What an optimal P, Q and G certificate looks like

Example 1: the thiocyanate ion with its N–C bond stretched to 2.25 Å, in 6-31G

The thiocyanate ion (CNS⁻, SMILES N#C[S-]), with its N–C bond stretched from 1.16 to 2.25 Å. Its nuclei are fixed at these points, in Å:
N 0 0 2.601
C 0 0 0.351
S 0 0 −1.269
We keep 16 electrons in 24 localized RHF/6-31G orbitals, and freeze 14 core electrons. Filled in Hartree–Fock: 1 = s(N), 2 = px(N), 3 = py(N), 4 = s(C), 5 = σ(C–S), 6 = πx(C–S), 7 = πy(C–S), 8 = s(S). Empty: 9 = pz(N), 10 = σ*(C–S), 11 = πx*(C–S), 12 = πy*(C–S). Outer (empty, and beyond the valence shells): 13–16 = s, px, py, pz on N; 17–20 = s, px, py, pz on C; 21–24 = s, px, py, pz on S.

H is the Hamiltonian in these orbitals, defined by its integrals rounded to doubles, and E₀ is its lowest singlet energy, in this finite basis and not the continuum. Energies are in millihartree, measured from the Hartree–Fock energy, rounded to −489.44311 hartree. Hartree–Fock means the solution that our iterations reach, which need not be the lowest. Bounds are proved, rounding errors included, and other numbers are only computed. The bounds are rounded outwards, and the windows between them come from the printed numbers. A solve can stop short of its optimum, usually by under 0.1 millihartree, so two solves of the same program can differ slightly.

A lower bound L comes from a semidefinite program that writes H − L as a sum of squares, plus terms that vanish at this electron number and spin. The P, Q and G conditions supply the squares O†O in which O is a sum of terms a_p a_q (P), of terms a†_p a†_q (Q), or of terms a†_p a_q and a constant (G).

An upper bound comes from a trial state, for which we try two or more choices of orbitals and starting point, suggested by a rough solve of a larger program that also has squares of cubic operators, and keep the most promising. Apart from the bound, we compute the state's second-order perturbation correction, from a random sample of its terms if there are too many to sum.

A selected-CI trial state of about 500,000 determinants in natural orbitals gives E₀ ≤ −331.2, and second-order perturbation theory would lower its energy by 7.3. P, Q and G give E₀ ≥ −458.1, so the window between the bounds is 126.9 wide.

Each condition splits into blocks by the spin of O. Singlet P has the terms b(p,q) = (a_p↑ a_q↓ + a_q↑ a_p↓)/√2 and b(p,p) = a_p↑ a_p↓, and singlet Q has their adjoints. Singlet G has e(p,q) = (a†_p↑ a_q↑ + a†_p↓ a_q↓)/√2. For a triplet block we show one spin component, which carries the weight of all three. Every term of G has its Hartree–Fock mean subtracted. A block's weight is the sum of its squared coefficients, its rank counts its orthogonal squares that weigh over 1 millihartree, and its slack is the mean of its squares in the trial state. The slacks add up to the window, apart from rounding. A spin multiplet of squares counts once in the rank, and in full in the weight.
block | rank | weight | slack
singlet P | 132 | 10000 | 14.39
triplet P | 83 | 17000 | 7.23
singlet Q | 29 | 2300 | 15.30
triplet Q | 9 | 470 | 3.01
singlet G | 125 | 20000 | 69.44
triplet G | 68 | 7000 | 17.43

Let Z be a block's Gram matrix, so that its squares sum to Σ Z_AB A†B over its terms A and B. A term's weight is Z_AA. Completing the square on A splits off Z_AA O†O, with O = Σ_B (Z_AB/Z_AA) B. The bound is tight only if O nearly annihilates the ground state. If Hartree–Fock dominates that state, O is built mostly of terms that annihilate Hartree–Fock, and uses the other terms X to cancel what correlation leaves. If X is nearly orthogonal to the rest of those, its best coefficient is about −Σ_B c_B ⟨X†B⟩/⟨X†X⟩, where the c_B are the coefficients of the terms that annihilate Hartree–Fock. Below, means are in the trial state, in thousandths.

Singlet P. Here are some of its heaviest terms.
term | orbitals | weight
b(14,13) | outer px(N) and outer s(N) | 320
b(13,13) | outer s(N) | 300
b(16,13) | outer pz(N) and outer s(N) | 290
b(14,14) | outer px(N) | 270
b(16,16) | outer pz(N) | 240
b(15,14) | outer py(N) and outer px(N) | 240
b(16,14) | outer pz(N) and outer px(N) | 220
b(19,17) | outer py(C) and outer s(C) | 210

Complete the square on b(14,13). The largest term of O that doesn't annihilate Hartree–Fock is X = b(2,1), for px(N) and s(N), with ⟨X†X⟩ = 807. The largest that do are these.
term B | orbitals | coefficient | ⟨B†B⟩ | ⟨X†B⟩
b(14,13) | outer px(N) and outer s(N) | 1.00 | 1.6 | −34
b(20,2) | outer pz(C) and px(N) | −0.19 | 1.7 | 4
b(16,2) | outer pz(N) and px(N) | −0.15 | 1.6 | 5
b(13,11) | outer s(N) and πx*(C–S) | 0.11 | 1.4 | −23
b(14,9) | outer px(N) and pz(N) | 0.10 | 0.65 | −7
These suggest −(−1.00·34 − 0.19·4 − 0.15·5 − 0.11·23 − 0.10·7)/807 = 0.048 for the coefficient of X, and the certificate has 0.104.
With only the terms that annihilate Hartree–Fock, ⟨O†O⟩ would be 3.0. With all its terms it is 2.1.

Complete the square on b(19,17). The largest term of O that doesn't annihilate Hartree–Fock is X = b(7,4), for πy(C–S) and s(C), with ⟨X†X⟩ = 826. The largest that do are these.
term B | orbitals | coefficient | ⟨B†B⟩ | ⟨X†B⟩
b(19,17) | outer py(C) and outer s(C) | 1.00 | 0.34 | −10
b(19,10) | outer py(C) and σ*(C–S) | −0.24 | 0.47 | 5
b(12,4) | πy*(C–S) and s(C) | 0.17 | 112.7 | −4
b(20,19) | outer pz(C) and outer py(C) | 0.16 | 0.13 | −4
b(17,7) | outer s(C) and πy(C–S) | 0.12 | 2.3 | 2
b(19,9) | outer py(C) and pz(N) | −0.12 | 1.4 | 11
These suggest −(−1.00·10 − 0.24·5 − 0.17·4 − 0.16·4 + 0.12·2 − 0.12·11)/826 = 0.016 for the coefficient of X, and the certificate has 0.052.
With only the terms that annihilate Hartree–Fock, ⟨O†O⟩ would be 1.9. With all its terms it is 2.5.

Triplet P. Here are some of its heaviest terms.
term | orbitals | weight
a13↑ a1↑ | outer s(N) and s(N) | 770
a15↑ a3↑ | outer py(N) and py(N) | 680
a17↑ a4↑ | outer s(C) and s(C) | 540
a16↑ a1↑ | outer pz(N) and s(N) | 510
a15↑ a1↑ | outer py(N) and s(N) | 490
a16↑ a9↑ | outer pz(N) and pz(N) | 480
a13↑ a3↑ | outer s(N) and py(N) | 440
a22↑ a6↑ | outer px(S) and πx(C–S) | 330

Complete the square on a13↑ a1↑. Its largest terms are these.
term B | orbitals | coefficient | ⟨B†B⟩
a13↑ a1↑ | outer s(N) and s(N) | 1.00 | 1.1
a15↑ a3↑ | outer py(N) and py(N) | 0.63 | 0.62
a14↑ a2↑ | outer px(N) and px(N) | 0.63 | 0.62
a16↑ a9↑ | outer pz(N) and pz(N) | 0.46 | 0.099
a16↑ a4↑ | outer pz(N) and s(C) | −0.17 | 0.95
a15↑ a12↑ | outer py(N) and πy*(C–S) | −0.14 | 0.43
a14↑ a11↑ | outer px(N) and πx*(C–S) | −0.14 | 0.43
a16↑ a5↑ | outer pz(N) and σ(C–S) | 0.07 | 2.3
With only the terms that annihilate Hartree–Fock, ⟨O†O⟩ would be 0.31. With all its terms it is 0.32.

Complete the square on a22↑ a6↑. Its largest terms are these.
term B | orbitals | coefficient | ⟨B†B⟩
a22↑ a6↑ | outer px(S) and πx(C–S) | 1.00 | 2.0
a21↑ a8↑ | outer s(S) and s(S) | 0.45 | 1.3
a24↑ a8↑ | outer pz(S) and s(S) | −0.37 | 1.2
a22↑ a11↑ | outer px(S) and πx*(C–S) | −0.28 | 0.81
a23↑ a7↑ | outer py(S) and πy(C–S) | 0.20 | 2.0
a10↑ a5↑ | σ*(C–S) and σ(C–S) | 0.13 | 6.9
a22↑ a2↑ | outer px(S) and px(N) | −0.10 | 3.4
a11↑ a6↑ | πx*(C–S) and πx(C–S) | 0.08 | 172.3
With only the terms that annihilate Hartree–Fock, ⟨O†O⟩ would be 0.59. With all its terms it is 0.59.

Singlet Q. Here are some of its heaviest terms.
term | orbitals | weight
b(1,1)† | s(N) | 430
b(8,8)† | s(S) | 280
b(4,4)† | s(C) | 110
b(5,5)† | σ(C–S) | 110
b(6,6)† | πx(C–S) | 85
b(8,6)† | s(S) and πx(C–S) | 79
b(5,4)† | σ(C–S) and s(C) | 65
b(8,5)† | s(S) and σ(C–S) | 62

Complete the square on b(1,1)†. The largest term of O that doesn't annihilate Hartree–Fock is X = b(9,9)†, for pz(N), with ⟨X†X⟩ = 639. The largest that do are these.
term B | orbitals | coefficient | ⟨B†B⟩ | ⟨X†B⟩
b(1,1)† | s(N) | 1.00 | 5.9 | −49
b(2,2)† | px(N) | 0.25 | 41.2 | −37
b(3,3)† | py(N) | 0.25 | 40.9 | −37
b(11,2)† | πx*(C–S) and px(N) | −0.11 | 233.0 | −10
b(12,3)† | πy*(C–S) and py(N) | −0.11 | 230.0 | −9
These suggest −(−1.00·49 − 0.25·37 − 0.25·37 + 0.11·10 + 0.11·9)/639 = 0.102 for the coefficient of X, and the certificate has 0.225.
With only the terms that annihilate Hartree–Fock, ⟨O†O⟩ would be 20.7. With all its terms it is 5.7.

Triplet Q. Here are some of its heaviest terms.
term | orbitals | weight
a†10↑ a†5↑ | σ*(C–S) and σ(C–S) | 94
a†11↑ a†5↑ | πx*(C–S) and σ(C–S) | 39
a†11↑ a†6↑ | πx*(C–S) and πx(C–S) | 38
a†9↑ a†4↑ | pz(N) and s(C) | 34
a†11↑ a†4↑ | πx*(C–S) and s(C) | 17
a†10↑ a†6↑ | σ*(C–S) and πx(C–S) | 11

Complete the square on a†10↑ a†5↑. The largest term of O that doesn't annihilate Hartree–Fock is X = a†10↑ a†9↑, for σ*(C–S) and pz(N), with ⟨X†X⟩ = 798. The largest that do are these.
term B | orbitals | coefficient | ⟨B†B⟩ | ⟨X†B⟩
a†10↑ a†5↑ | σ*(C–S) and σ(C–S) | 1.00 | 29.1 | −99
a†11↑ a†6↑ | πx*(C–S) and πx(C–S) | 0.49 | 5.3 | 0
a†12↑ a†7↑ | πy*(C–S) and πy(C–S) | 0.49 | 5.3 | 0
a†10↑ a†4↑ | σ*(C–S) and s(C) | 0.31 | 152.7 | 220
a†5↑ a†4↑ | σ(C–S) and s(C) | −0.30 | 2.6 | −9
a†10↑ a†8↑ | σ*(C–S) and s(S) | 0.27 | 10.3 | 45
These suggest −(−1.00·99 + 0.31·220 + 0.30·9 + 0.27·45)/798 = 0.020 for the coefficient of X, and the certificate has 0.026.
With only the terms that annihilate Hartree–Fock, ⟨O†O⟩ would be 7.8. With all its terms it is 7.0.

Singlet G. Here are some of its heaviest terms.
term | orbitals | weight
e(1,13) | outer s(N) → s(N) | 620
e(5,10) | σ*(C–S) → σ(C–S) | 490
e(3,15) | outer py(N) → py(N) | 440
e(4,17) | outer s(C) → s(C) | 370
e(9,16) | outer pz(N) → pz(N) | 330
e(5,5) | σ(C–S) | 320
e(1,14) | outer px(N) → s(N) | 290
e(8,21) | outer s(S) → s(S) | 280

Complete the square on e(1,13). The largest term of O that doesn't annihilate Hartree–Fock is X = e(14,2), for px(N) → outer px(N), with ⟨X†X⟩ = 818. The largest that do are these.
term B | orbitals | coefficient | ⟨B†B⟩ | ⟨X†B⟩
e(1,13) | outer s(N) → s(N) | 1.00 | 6.2 | −34
e(3,15) | outer py(N) → py(N) | 0.59 | 9.4 | −33
e(2,14) | outer px(N) → px(N) | 0.59 | 9.4 | −26
e(9,16) | outer pz(N) → pz(N) | 0.57 | 2.9 | −9
e(1,1) | s(N) | −0.28 | 19.8 | 1
e(9,9) | pz(N) | −0.26 | 202.5 | −6
e(14,14) | outer px(N) | −0.18 | 8.6 | −33
These suggest −(−1.00·34 − 0.59·33 − 0.59·26 − 0.57·9 − 0.28·1 + 0.26·6 + 0.18·33)/818 = 0.082 for the coefficient of X, and the certificate has 0.153.
With only the terms that annihilate Hartree–Fock, ⟨O†O⟩ would be 50.6. With all its terms it is 6.0.

Complete the square on e(4,17). The largest term of O that doesn't annihilate Hartree–Fock is X = e(10,5), for σ(C–S) → σ*(C–S), with ⟨X†X⟩ = 959. The largest that do are these.
term B | orbitals | coefficient | ⟨B†B⟩ | ⟨X†B⟩
e(4,17) | outer s(C) → s(C) | 1.00 | 3.0 | 16
e(12,19) | outer py(C) → πy*(C–S) | 0.56 | 4.6 | 9
e(11,18) | outer px(C) → πx*(C–S) | 0.56 | 4.6 | 9
e(4,20) | outer pz(C) → s(C) | 0.47 | 2.0 | 7
e(5,10) | σ*(C–S) → σ(C–S) | −0.40 | 15.6 | −52
e(4,4) | s(C) | −0.37 | 168.5 | −3
e(5,20) | outer pz(C) → σ(C–S) | −0.33 | 0.78 | −6
e(7,19) | outer py(C) → πy(C–S) | 0.32 | 1.4 | 6
These suggest −(1.00·16 + 0.56·9 + 0.56·9 + 0.47·7 + 0.40·52 + 0.37·3 + 0.33·6 + 0.32·6)/959 = −0.058 for the coefficient of X, and the certificate has −0.126.
With only the terms that annihilate Hartree–Fock, ⟨O†O⟩ would be 54.2. With all its terms it is 9.2.

Triplet G. Here are some of its heaviest terms.
term | orbitals | weight
a†1↓ a1↑ | s(N) | 420
a†5↓ a10↑ | σ*(C–S) → σ(C–S) | 220
a†8↓ a8↑ | s(S) | 210
a†13↓ a13↑ | outer s(N) | 180
a†1↓ a16↑ | outer pz(N) → s(N) | 180
a†1↓ a20↑ | outer pz(C) → s(N) | 170
a†1↓ a13↑ | outer s(N) → s(N) | 170
a†10↓ a17↑ | outer s(C) → σ*(C–S) | 120

Complete the square on a†1↓ a1↑. The largest term of O that doesn't annihilate Hartree–Fock is X = a†9↓ a1↑, for s(N) → pz(N), with ⟨X†X⟩ = 804. The largest that do are these.
term B | orbitals | coefficient | ⟨B†B⟩ | ⟨X†B⟩
a†1↓ a1↑ | s(N) | 1.00 | 7.9 | −39
a†13↓ a13↑ | outer s(N) | 0.28 | 4.0 | 0
a†1↓ a13↑ | outer s(N) → s(N) | −0.18 | 1.4 | 0
a†1↓ a4↑ | s(C) → s(N) | −0.15 | 11.9 | 16
a†1↓ a20↑ | outer pz(C) → s(N) | −0.10 | 0.16 | 5
These suggest −(−1.00·39 − 0.15·16 − 0.10·5)/804 = 0.052 for the coefficient of X, and the certificate has 0.042.
With only the terms that annihilate Hartree–Fock, ⟨O†O⟩ would be 5.3. With all its terms it is 4.3.

Complete the square on a†10↓ a17↑. The largest term of O that doesn't annihilate Hartree–Fock is X = a†10↓ a5↑, for σ(C–S) → σ*(C–S), with ⟨X†X⟩ = 948. The largest that do are these.
term B | orbitals | coefficient | ⟨B†B⟩ | ⟨X†B⟩
a†10↓ a17↑ | outer s(C) → σ*(C–S) | 1.00 | 2.3 | 7
a†5↓ a4↑ | s(C) → σ(C–S) | −0.64 | 35.6 | 4
a†10↓ a20↑ | outer pz(C) → σ*(C–S) | −0.47 | 2.1 | −2
a†19↓ a19↑ | outer py(C) | −0.31 | 3.6 | 0
a†18↓ a18↑ | outer px(C) | −0.31 | 3.6 | 0
a†4↓ a17↑ | outer s(C) → s(C) | 0.27 | 1.1 | −3
These suggest −(1.00·7 − 0.64·4 + 0.47·2 − 0.27·3)/948 = −0.005 for the coefficient of X, and the certificate has 0.036.
With only the terms that annihilate Hartree–Fock, ⟨O†O⟩ would be 7.6. With all its terms it is 7.4.

Example 2: the cyclopentadienide ion, in 6-31G

The definitions and methods carry over from above, with every symbol now referring to this example.

The cyclopentadienide ion (C₅H₅⁻, SMILES c1cc[cH-]c1, with its heavy atoms numbered from the left). Its nuclei are fixed at these points, in Å:
C1 0 0 −1.185
C2 1.127 0 −0.366
C3 0.697 0 0.959
C4 −0.697 0 0.959
C5 −1.127 0 −0.366
H6 0 0 −2.273
H7 2.161 0 −0.702
H8 1.336 0 1.839
H9 −1.336 0 1.839
H10 −2.161 0 −0.702
We keep 26 electrons in 50 localized RHF/6-31G orbitals, and freeze 10 core electrons. Filled in Hartree–Fock: 1 = σ(C1–C2), 2 = πy(C2–C1–C5), 3 = σ(C1–C5), 4 = σ(C1–H6), 5 = σ(C2–C3), 6 = πy(C2–C3), 7 = σ(C2–H7), 8 = σ(C3–C4), 9 = σ(C3–H8), 10 = σ(C4–C5), 11 = πy(C4–C5), 12 = σ(C4–H9), 13 = σ(C5–H10). Empty: 14 = σ*(C1–C2), 15 = πy*(C1–C2–C3), 16 = πy*(C1–C5–C4), 17 = σ*(C1–C5), 18 = σ*(C1–H6), 19 = σ*(C2–C3), 20 = σ*(C2–H7), 21 = σ*(C3–C4), 22 = σ*(C3–H8), 23 = σ*(C4–C5), 24 = σ*(C4–H9), 25 = σ*(C5–H10). Outer (empty, and beyond the valence shells): 26–29 = s, px, py, pz on C1; 30–33 = s, px, py, pz on C2; 34–37 = s, px, py, pz on C3; 38–41 = s, px, py, pz on C4; 42–45 = s, px, py, pz on C5; 46 = s on H6; 47 = s on H7; 48 = s on H8; 49 = s on H9; 50 = s on H10.

Energies are in millihartree, measured from the Hartree–Fock energy, rounded to −192.11396 hartree.

A selected-CI trial state of about 500,000 determinants in localized orbitals gives E₀ ≤ −453.6, and second-order perturbation theory would lower its energy by 32.3. P, Q and G give E₀ ≥ −695.4, so the window between the bounds is 241.8 wide.

block | rank | weight | slack
singlet P | 657 | 30000 | 22.68
triplet P | 505 | 52000 | 18.43
singlet Q | 49 | 2900 | 14.39
triplet Q | 3 | 46 | 0.18
singlet G | 484 | 59000 | 147.63
triplet G | 263 | 27000 | 38.40

Singlet P. Here are some of its heaviest terms.
term | orbitals | weight
b(50,50) | outer s(H10) | 260
b(50,25) | outer s(H10) and σ*(C5–H10) | 190
b(46,4) | outer s(H6) and σ(C1–H6) | 190
b(28,26) | outer py(C1) and outer s(C1) | 150
b(29,4) | outer pz(C1) and σ(C1–H6) | 150
b(46,29) | outer s(H6) and outer pz(C1) | 150
b(50,43) | outer s(H10) and outer px(C5) | 140
b(37,37) | outer pz(C3) | 140

Complete the square on b(50,50). The largest term of O that doesn't annihilate Hartree–Fock is X = b(13,13), for σ(C5–H10), with ⟨X†X⟩ = 983. The largest that do are these.
term B | orbitals | coefficient | ⟨B†B⟩ | ⟨X†B⟩
b(50,50) | outer s(H10) | 1.00 | 0.94 | −29
b(25,25) | σ*(C5–H10) | 0.37 | 6.7 | −79
b(25,13) | σ*(C5–H10) and σ(C5–H10) | −0.36 | 4.5 | −3
b(50,13) | outer s(H10) and σ(C5–H10) | −0.34 | 0.74 | 5
b(50,25) | outer s(H10) and σ*(C5–H10) | 0.33 | 0.018 | −3
b(43,13) | outer px(C5) and σ(C5–H10) | 0.27 | 0.87 | 5
b(43,25) | outer px(C5) and σ*(C5–H10) | −0.21 | 0.044 | −4
These suggest −(−1.00·29 − 0.37·79 + 0.36·3 − 0.34·5 − 0.33·3 + 0.27·5 + 0.21·4)/983 = 0.059 for the coefficient of X, and the certificate has 0.087.
With only the terms that annihilate Hartree–Fock, ⟨O†O⟩ would be 4.2. With all its terms it is 0.85.

Complete the square on b(37,37). The largest term of O that doesn't annihilate Hartree–Fock is X = b(9,9), for σ(C3–H8), with ⟨X†X⟩ = 983. The largest that do are these.
term B | orbitals | coefficient | ⟨B†B⟩ | ⟨X†B⟩
b(37,37) | outer pz(C3) | 1.00 | 0.15 | −8
b(22,22) | σ*(C3–H8) | 0.33 | 6.7 | −79
b(34,34) | outer s(C3) | 0.26 | 0.26 | −6
b(48,48) | outer s(H8) | 0.23 | 0.94 | −29
b(19,19) | σ*(C2–C3) | 0.22 | 3.6 | −7
b(36,36) | outer py(C3) | 0.16 | 0.50 | −4
b(37,34) | outer pz(C3) and outer s(C3) | 0.14 | 0.098 | −6
b(22,19) | σ*(C3–H8) and σ*(C2–C3) | 0.14 | 0.73 | 5
These suggest −(−1.00·8 − 0.33·79 − 0.26·6 − 0.23·29 − 0.22·7 − 0.16·4 − 0.14·6 + 0.14·5)/983 = 0.045 for the coefficient of X, and the certificate has 0.079.
With only the terms that annihilate Hartree–Fock, ⟨O†O⟩ would be 4.2. With all its terms it is 2.2.

Triplet P. Here are some of its heaviest terms.
term | orbitals | weight
a47↑ a7↑ | outer s(H7) and σ(C2–H7) | 840
a26↑ a2↑ | outer s(C1) and πy(C2–C1–C5) | 560
a34↑ a6↑ | outer s(C3) and πy(C2–C3) | 520
a23↑ a10↑ | σ*(C4–C5) and σ(C4–C5) | 500
a21↑ a8↑ | σ*(C3–C4) and σ(C3–C4) | 500
a28↑ a2↑ | outer py(C1) and πy(C2–C1–C5) | 450
a20↑ a7↑ | σ*(C2–H7) and σ(C2–H7) | 420
a36↑ a6↑ | outer py(C3) and πy(C2–C3) | 410

Complete the square on a47↑ a7↑. Its largest terms are these.
term B | orbitals | coefficient | ⟨B†B⟩
a47↑ a7↑ | outer s(H7) and σ(C2–H7) | 1.00 | 0.060
a20↑ a7↑ | σ*(C2–H7) and σ(C2–H7) | 0.57 | 1.3
a31↑ a7↑ | outer px(C2) and σ(C2–H7) | 0.14 | 0.43
a30↑ a7↑ | outer s(C2) and σ(C2–H7) | −0.13 | 0.89
a35↑ a7↑ | outer px(C3) and σ(C2–H7) | −0.12 | 1.2
a29↑ a7↑ | outer pz(C1) and σ(C2–H7) | 0.10 | 0.75
With only the terms that annihilate Hartree–Fock, ⟨O†O⟩ would be 0.25. With all its terms it is 0.26.

Complete the square on a34↑ a6↑. The largest term of O that doesn't annihilate Hartree–Fock is X = a6↑ a5↑, for πy(C2–C3) and σ(C2–C3), with ⟨X†X⟩ = 964. The largest that do are these.
term B | orbitals | coefficient | ⟨B†B⟩ | ⟨X†B⟩
a34↑ a6↑ | outer s(C3) and πy(C2–C3) | 1.00 | 0.70 | 0
a36↑ a5↑ | outer py(C3) and σ(C2–C3) | 0.32 | 2.6 | −8
a36↑ a8↑ | outer py(C3) and σ(C3–C4) | 0.28 | 2.6 | 0
a34↑ a11↑ | outer s(C3) and πy(C4–C5) | 0.25 | 1.1 | 0
a37↑ a6↑ | outer pz(C3) and πy(C2–C3) | −0.24 | 0.91 | −1
a36↑ a9↑ | outer py(C3) and σ(C3–H8) | 0.21 | 2.5 | 0
a34↑ a15↑ | outer s(C3) and πy*(C1–C2–C3) | 0.20 | 0.093 | 0
These suggest −(−0.32·8 + 0.24·1)/964 = 0.002 for the coefficient of X, and the certificate has 0.005.
With only the terms that annihilate Hartree–Fock, ⟨O†O⟩ would be 0.39. With all its terms it is 0.38.

Singlet Q. Here are some of its heaviest terms.
term | orbitals | weight
b(7,7)† | σ(C2–H7) | 230
b(5,5)† | σ(C2–C3) | 180
b(11,10)† | πy(C4–C5) and σ(C4–C5) | 49
b(2,1)† | πy(C2–C1–C5) and σ(C1–C2) | 40
b(2,2)† | πy(C2–C1–C5) | 35
b(6,6)† | πy(C2–C3) | 35
b(8,6)† | σ(C3–C4) and πy(C2–C3) | 25
b(11,8)† | πy(C4–C5) and σ(C3–C4) | 25

Complete the square on b(7,7)†. The largest term of O that doesn't annihilate Hartree–Fock is X = b(20,20)†, for σ*(C2–H7), with ⟨X†X⟩ = 987. The largest that do are these.
term B | orbitals | coefficient | ⟨B†B⟩ | ⟨X†B⟩
b(7,7)† | σ(C2–H7) | 1.00 | 8.5 | −79
b(5,5)† | σ(C2–C3) | 0.10 | 4.2 | −7
b(1,1)† | σ(C1–C2) | 0.10 | 4.2 | −7
b(7,5)† | σ(C2–H7) and σ(C2–C3) | 0.09 | 1.0 | 6
b(7,1)† | σ(C2–H7) and σ(C1–C2) | 0.09 | 1.0 | 6
b(6,6)† | πy(C2–C3) | 0.06 | 10.9 | −4
These suggest −(−1.00·79 − 0.10·7 − 0.10·7 + 0.09·6 + 0.09·6 − 0.06·4)/987 = 0.081 for the coefficient of X, and the certificate has 0.109.
With only the terms that annihilate Hartree–Fock, ⟨O†O⟩ would be 9.5. With all its terms it is 4.5.

Singlet G. Here are some of its heaviest terms.
term | orbitals | weight
e(5,19) | σ*(C2–C3) → σ(C2–C3) | 680
e(7,47) | outer s(H7) → σ(C2–H7) | 530
e(7,20) | σ*(C2–H7) → σ(C2–H7) | 520
e(9,9) | σ(C3–H8) | 460
e(12,12) | σ(C4–H9) | 460
e(1,1) | σ(C1–C2) | 380
e(2,26) | outer s(C1) → πy(C2–C1–C5) | 350
e(22,22) | σ*(C3–H8) | 340

Complete the square on e(5,19). The largest term of O that doesn't annihilate Hartree–Fock is X = e(15,6), for πy(C2–C3) → πy*(C1–C2–C3), with ⟨X†X⟩ = 962. The largest that do are these.
term B | orbitals | coefficient | ⟨B†B⟩ | ⟨X†B⟩
e(5,19) | σ*(C2–C3) → σ(C2–C3) | 1.00 | 11.5 | 64
e(6,15) | πy*(C1–C2–C3) → πy(C2–C3) | −0.29 | 17.8 | −82
e(20,20) | σ*(C2–H7) | 0.24 | 16.6 | 0
e(22,22) | σ*(C3–H8) | −0.24 | 16.7 | 0
e(7,7) | σ(C2–H7) | 0.23 | 21.1 | 0
e(9,9) | σ(C3–H8) | −0.23 | 21.1 | 0
These suggest −(1.00·64 + 0.29·82)/962 = −0.091 for the coefficient of X, and the certificate has −0.152.
With only the terms that annihilate Hartree–Fock, ⟨O†O⟩ would be 40.8. With all its terms it is 7.8.

Complete the square on e(7,47). The largest term of O that doesn't annihilate Hartree–Fock is X = e(47,7), for σ(C2–H7) → outer s(H7), with ⟨X†X⟩ = 988. The largest that do are these.
term B | orbitals | coefficient | ⟨B†B⟩ | ⟨X†B⟩
e(7,47) | outer s(H7) → σ(C2–H7) | 1.00 | 1.7 | −29
e(7,20) | σ*(C2–H7) → σ(C2–H7) | 0.31 | 10.2 | −2
e(7,7) | σ(C2–H7) | −0.27 | 21.1 | −3
e(20,20) | σ*(C2–H7) | −0.22 | 16.6 | 0
e(20,47) | outer s(H7) → σ*(C2–H7) | −0.13 | 1.5 | 0
e(47,47) | outer s(H7) | −0.12 | 2.4 | 3
e(33,33) | outer pz(C2) | −0.10 | 1.7 | 0
e(1,20) | σ*(C2–H7) → σ(C1–C2) | −0.09 | 0.63 | 3
These suggest −(−1.00·29 − 0.31·2 + 0.27·3 − 0.12·3 − 0.09·3)/988 = 0.030 for the coefficient of X, and the certificate has 0.046.
With only the terms that annihilate Hartree–Fock, ⟨O†O⟩ would be 3.3. With all its terms it is 1.5.

Triplet G. Here are some of its heaviest terms.
term | orbitals | weight
a†4↓ a46↑ | outer s(H6) → σ(C1–H6) | 530
a†12↓ a24↑ | σ*(C4–H9) → σ(C4–H9) | 330
a†4↓ a29↑ | outer pz(C1) → σ(C1–H6) | 290
a†7↓ a31↑ | outer px(C2) → σ(C2–H7) | 270
a†12↓ a12↑ | σ(C4–H9) | 250
a†5↓ a19↑ | σ*(C2–C3) → σ(C2–C3) | 230
a†2↓ a26↑ | outer s(C1) → πy(C2–C1–C5) | 220
a†9↓ a37↑ | outer pz(C3) → σ(C3–H8) | 220

Complete the square on a†4↓ a46↑. The largest term of O that doesn't annihilate Hartree–Fock is X = a†18↓ a4↑, for σ(C1–H6) → σ*(C1–H6), with ⟨X†X⟩ = 984. The largest that do are these.
term B | orbitals | coefficient | ⟨B†B⟩ | ⟨X†B⟩
a†4↓ a46↑ | outer s(H6) → σ(C1–H6) | 1.00 | 1.1 | 2
a†4↓ a18↑ | σ*(C1–H6) → σ(C1–H6) | 0.51 | 7.0 | 79
a†4↓ a29↑ | outer pz(C1) → σ(C1–H6) | −0.44 | 0.18 | 3
a†4↓ a45↑ | outer pz(C5) → σ(C1–H6) | 0.18 | 0.041 | 0
a†4↓ a33↑ | outer pz(C2) → σ(C1–H6) | 0.18 | 0.041 | 0
a†4↓ a43↑ | outer px(C5) → σ(C1–H6) | 0.11 | 0.016 | 1
a†4↓ a31↑ | outer px(C2) → σ(C1–H6) | −0.11 | 0.016 | −1
These suggest −(1.00·2 + 0.51·79 − 0.44·3 + 0.11·1 + 0.11·1)/984 = −0.042 for the coefficient of X, and the certificate has −0.052.
With only the terms that annihilate Hartree–Fock, ⟨O†O⟩ would be 3.3. With all its terms it is 0.46.

Complete the square on a†2↓ a26↑. The largest term of O that doesn't annihilate Hartree–Fock is X = a†26↓ a2↑, for πy(C2–C1–C5) → outer s(C1), with ⟨X†X⟩ = 975. The largest that do are these.
term B | orbitals | coefficient | ⟨B†B⟩ | ⟨X†B⟩
a†2↓ a26↑ | outer s(C1) → πy(C2–C1–C5) | 1.00 | 0.37 | 13
a†2↓ a29↑ | outer pz(C1) → πy(C2–C1–C5) | 0.29 | 0.13 | 3
a†4↓ a28↑ | outer py(C1) → σ(C1–H6) | 0.21 | 0.45 | 5
a†11↓ a43↑ | outer px(C5) → πy(C4–C5) | 0.09 | 0.10 | 0
a†6↓ a31↑ | outer px(C2) → πy(C2–C3) | −0.09 | 0.10 | 0
a†2↓ a37↑ | outer pz(C3) → πy(C2–C1–C5) | 0.08 | 0.027 | 0
These suggest −(1.00·13 + 0.29·3 + 0.21·5)/975 = −0.015 for the coefficient of X, and the certificate has −0.035.
With only the terms that annihilate Hartree–Fock, ⟨O†O⟩ would be 0.76. With all its terms it is 1.2.